A parabolic quantum dot with Rashba coupling in a magnetic field

An electron in the continuum plane has H = ½π² + ½r² + ½(σ_xπ_y − σ_yπ_x) − 0.1σ_z, with π = p + 0.75(−y, x) for a field B = 1.5, Pauli matrices σ and ħ = m = e = 1. Enclose E, the second level with J = L_z + σ_z/2 = −1/2.

Bounds, including intermediate ones, are rounded outwards (lower ones down, upper ones up). Relative gaps and percentages come from the printed numbers.

The Fock–Darwin frequencies are Ω = √(1 + 0.5625) = 1.25 and Ω ± B/2 = 2 and 0.5. With n₊ and n₋ circular quanta, L_z = n₊ − n₋ and the energy is 1.25 + 2n₊ + ½n₋ − 0.1σ_z. The coupling raises n₊ while turning ↑ to ↓, with the squared element (0.5·2)²(n₊ + 1)/1.25 = 0.8(n₊ + 1), and raises n₋ while turning ↓ to ↑, with 0.05(n₋ + 1). The sector is a chain with energies aᵢ and bonds bᵢ from i to i + 1:
i | n₊, n₋, spin | aᵢ | bᵢ²
0 | 0, 0, ↓ | 1.35 | 0.05
1 | 0, 1, ↑ | 1.65 | 0.8
2 | 1, 1, ↓ | 3.85 | 0.1
3 | 1, 2, ↑ | 4.15 | 1.6
4 | 2, 2, ↓ | 6.35 | 0.15
5 | 2, 3, ↑ | 6.65 | 2.4
6 | 3, 3, ↓ | 8.85 | 0.2
7 | 3, 4, ↑ | 9.15 | 3.2

Cutting the chain gives upper bounds. For lower bounds, Cauchy–Schwarz trades each bond b of the tail for shifts −w and −b²/w of its two sites. If the tail then stays above ε, there are at most as many levels below ε as negative pivots dᵢ = aᵢ − ε − bᵢ²/dᵢ₊₁.

Keep 3 sites, with w alternating between 0.045 and 0.34 from b₂ on. Site 3 becomes 4.15 − 0.34 − 0.1/0.045 ≥ 1.5877, and site 4 becomes 6.35 − 0.045 − 1.6/0.34 ≥ 1.5991. Every two sites these rise by 1.4 and 0.15. At ε = 1.5480:
  d₂ = 2.302 − 0.045 ≈ 2.257
  d₁ = 0.102 − 0.8/2.257 ≈ −0.252453
  d₀ = −0.198 + 0.05/0.252453 ≈ 0.000057
With one negative pivot, E ≥ 1.5480. The plain cut at ε = 1.5510 has
  d₂ = 2.299
  d₁ = 0.099 − 0.8/2.299 ≈ −0.24898
  d₀ = −0.201 + 0.05/0.24898 ≈ −0.00018
With two negative pivots, E ≤ 1.5510.

Keep 6 sites, with w alternating between 0.33 and 0.028 from b₅ on. Site 6 becomes 8.85 − 0.028 − 2.4/0.33 ≥ 1.54927272, and site 7 becomes 9.15 − 0.33 − 0.2/0.028 ≥ 1.67714285. Every two sites these rise by 0.076 and 0.71. At ε = 1.54808656:
  d₅ = 5.10191344 − 0.33 ≈ 4.771913
  d₄ = 4.80191344 − 0.15/4.771913 ≈ 4.77047951
  d₃ = 2.60191344 − 1.6/4.77047951 ≈ 2.266517387
  d₂ = 2.30191344 − 0.1/2.266517387 ≈ 2.2577928872
  d₁ = 0.10191344 − 0.8/2.2577928872 ≈ −0.25241489744
  d₀ = −0.19808656 + 0.05/0.25241489744 ≈ 0.0000000050
With one negative pivot, E ≥ 1.54808656. The plain cut at ε = 1.54808675 has
  d₅ = 5.10191325
  d₄ = 4.80191325 − 0.15/5.10191 ≈ 4.7725125
  d₃ = 2.60191325 − 1.6/4.7725125 ≈ 2.26666007
  d₂ = 2.30191325 − 0.1/2.26666007 ≈ 2.257795475
  d₁ = 0.10191325 − 0.8/2.257795475 ≈ −0.252414681
  d₀ = −0.19808675 + 0.05/0.252414681 ≈ −0.000000015
With two negative pivots, E ≤ 1.54808675.

In exact arithmetic, with gaps relative to the oscillator energy 1.25:
sites | first w | lower | upper | relative gap | seconds
2 | 0.36 | 1.54 | 1.77 | 0.18 | 0.05
3 | 0.045 | 1.5480 | 1.5510 | 0.0024 | 0.04
4 | 0.34 | 1.54808 | 1.54846 | 3.0e-4 | 0.04
5 | 0.032 | 1.5480865 | 1.5480894 | 2.3e-6 | 0.04
6 | 0.33 | 1.54808656 | 1.54808675 | 1.5e-7 | 0.04
8 | 0.33 | 1.54808656268 | 1.54808656272 | 3.2e-11 | 0.04

The eigenstate's weights on sites 0 to 5 are about 0.52343, 0.41077, 0.06446, 0.00125, 8.8e-5 and 5.8e-7 (uncertified). They give ⟨σ_z⟩ ≈ −0.176. Second-order perturbation theory from site 1 gives 1.65 + 0.05/0.3 − 0.8/2.2 ≈ 1.4530, which is below the best lower bound by 7.6% of 1.25.

The lowest level at six values of J:
J | without the coupling | lower | upper
3/2 | 3.15 | 2.57040 | 2.57041
1/2 | 1.15 | 0.82999 | 0.83001
−1/2 | 1.35 | 1.12745 | 1.12746
−3/2 | 1.85 | 1.53869 | 1.53870
−5/2 | 2.35 | 1.97029 | 1.97030
−7/2 | 2.85 | 2.41245 | 2.41246
Of these, J = 1/2 is the lowest. Any other J has n₊ ≥ 2 or n₋ ≥ 4, so its quanta carry at least 2. Completing squares with a share 0.45 of that energy absorbs the coupling, and leaves at least 1.25 + 0.55·2 + min(−0.1 − 0.4/0.45, 0.1 − 0.1/0.45) ≥ 1.361, so J = 1/2 is the ground state.